Critical couplings of the well e^(−r) + 2e^(−5r), from Birman–Schwinger traces

In the continuum in three dimensions, H = −∇² − g v(r) (ħ = 1, mass ½), with v(r) = e^(−r) + 2e^(−5r). Bound states with ℓ = 0 appear at couplings g₁ < g₂ < …. Bound the first two from the sums Tₙ = Σⱼ gⱼ⁻ⁿ, then repeat for v multiplied by e^(−r) and for v multiplied by r.

Bounds are rounded outwards (lower ones down, upper ones up). Percentages come from the printed numbers.

At zero energy the reduced radial function obeys f″ = −g v f. Starting from f(∞) = 1, it is regular when the Jost function D(g) = f(0) vanishes. In f = Σ(−g)ⁿfₙ, with f₀ = 1, each fₙ₊₁ is v fₙ integrated twice from infinity. With D = Σ(−g)ⁿdₙ:

v f₀ = e^(−r) + 2e^(−5r)
f₁ = e^(−r) + 2e^(−5r)/25
d₁ = 1 + 2/25 = 27/25 = 1.08
v f₁ = e^(−2r) + 52e^(−6r)/25 + 4e^(−10r)/25
f₂ = e^(−2r)/4 + 13e^(−6r)/225 + e^(−10r)/625
d₂ = 1/4 + 13/225 + 1/625 = 6961/22500 ≈ 0.3093778
v f₂ = e^(−3r)/4 + 251e^(−7r)/450 + 659e^(−11r)/5625 + 2e^(−15r)/625
f₃ = e^(−3r)/36 + 251e^(−7r)/22050 + 659e^(−11r)/680625 + 2e^(−15r)/140625
d₃ = 1/36 + 251/22050 + 659/680625 + 2/140625 ≈ 0.04014345
d₄ ≈ 0.002954545, d₅ ≈ 0.0001397789, d₆ ≈ 4.604028×10⁻⁶

Decimals are shown rounded, and later steps use unrounded values. D is the determinant Π(1 − g/gⱼ) of a positive kernel, so T₁ = d₁, T₂ = d₁T₁ − 2d₂, and so on by Newton's identities:

T₂ = 729/625 − 6961/11250 = 6161/11250 ≈ 0.5476444
T₃ = 18483/31250 − 20883/62500 + 44626969/370562500 = 34995769/92640625 ≈ 0.3777583
T₄ ≈ 0.4079790 − 0.1694290 + 0.04335492 − 0.01181818 ≈ 0.2700867
T₅ ≈ 0.1943160, T₆ ≈ 0.1399722

Positivity means Tₙ^(−1/n) < g₁ < Tₙ₋₁/Tₙ. By Bonferroni's inequalities, the first zero of D cut off at order n is a lower bound for odd n and an upper one for even n. A validated node count gives 1.38781688 < g₁ < 1.38781689, and brackets give each printed bound's relative error, from the middle of that interval.

n | Tₙ^(−1/n) | Tₙ₋₁/Tₙ | zero at order n
1 | 0.92 (34%) | none | 0.92 (34%)
2 | 1.351 (2.7%) | 1.98 (43%) | none
3 | 1.3833 (0.33%) | 1.450 (4.5%) | 1.365 (1.6%)
4 | 1.38715 (0.048%) | 1.399 (0.81%) | 1.3895 (0.12%)
5 | 1.38770 (0.0084%) | 1.3900 (0.16%) | 1.387741 (0.0055%)
6 | 1.387798 (0.0014%) | 1.38825 (0.031%) | 1.3878195 (0.00019%)

Four traces also define a 2×2 Ritz problem, (T₁ − gT₂)(T₃ − gT₄) = (T₂ − gT₃)², or g² − 16.27912g + 20.74123 = 0. Its roots G₁ ≈ 1.39336 and G₂ ≈ 14.886 give g₁ ≤ 1.3934, 2.0 times closer than T₃/T₄, and g₂ ≤ 14.89. Taking G₂⁻⁴ ≈ 0.0000204 out of T₄ raises that trace's bound from 1.387152 to g₁ ≥ 1.387178, which removes 3.9% of its error. Taking G₁⁻² ≈ 0.51508 out of T₂ gives g₂ ≥ 5.54, which is 17% below the node count's g₂ ≈ 6.6885.

For v multiplied by e^(−r):
v f₀ = e^(−2r) + 2e^(−6r)
f₁ = e^(−2r)/4 + e^(−6r)/18
d₁ = 1/4 + 1/18 = 11/36 ≈ 0.3055556
v f₁ = e^(−4r)/4 + 5e^(−8r)/9 + e^(−12r)/9
f₂ = e^(−4r)/64 + 5e^(−8r)/576 + e^(−12r)/1296
d₂ = 1/64 + 5/576 + 1/1296 = 65/2592 ≈ 0.02507716
v f₂ = e^(−6r)/64 + 23e^(−10r)/576 + 47e^(−14r)/2592 + e^(−18r)/648
f₃ = e^(−6r)/2304 + 23e^(−10r)/57600 + 47e^(−14r)/508032 + e^(−18r)/209952
d₃ = 1/2304 + 23/57600 + 47/508032 + 1/209952 = 957379/1028764800 ≈ 0.0009306102
d₄ ≈ 0.00001955477
T₂ = 121/1296 − 65/1296 = 7/162 ≈ 0.04320988
T₃ = 77/5832 − 715/93312 + 957379/342921600 = 1428677/171460800 ≈ 0.008332383
T₄ ≈ 0.002546006 − 0.001083581 + 0.0002843531 − 0.00007821910 ≈ 0.001668559
Then g² − 56.11144g + 254.3105 = 0, so 4.9479 ≤ g₁ ≤ 4.973 and, from T₂, 18.9 ≤ g₂ ≤ 51.2.

For v multiplied by r:
v f₀ = r e^(−r) + 2r e^(−5r)
f₁ = (2 + r)e^(−r) + (4/125 + 2r/25)e^(−5r)
d₁ = 2 + 4/125 = 254/125 = 2.032
v f₁ = (2r + r²)e^(−2r) + (504r/125 + 52r²/25)e^(−6r) + (8r/125 + 4r²/25)e^(−10r)
f₂ = (7/8 + r + r²/4)e^(−2r) + (317/6750 + 508r/3375 + 13r²/225)e^(−6r) + (7/31250 + 4r/3125 + r²/625)e^(−10r)
d₂ = 7/8 + 317/6750 + 7/31250 = 3112381/3375000 ≈ 0.9221870
d₃ ≈ 0.1805122, d₄ ≈ 0.01961008
T₂ = 64516/15625 − 3112381/1687500 = 3855347/1687500 ≈ 2.284650
T₃ ≈ 4.642409 − 1.873884 + 0.5415366 ≈ 3.310062
T₄ ≈ 6.726045 − 2.106875 + 0.3668008 − 0.07844030 ≈ 4.907531
Then g² − 9.432198g + 5.896347 = 0, so 0.67187 ≤ g₁ ≤ 0.6732 and, from T₂, 3.58 ≤ g₂ ≤ 8.76.

In these two cases node counts give g₁ ≈ 4.9506 and 0.67198, and g₂ ≈ 22.873 and 4.1986, so g₂/g₁ goes from 4.82 to 4.62 and 6.25. Bargmann's 1/T₁ now falls short of g₁ by 34% and 27%, and T₂^(−1/2) by 2.8% and 1.5%.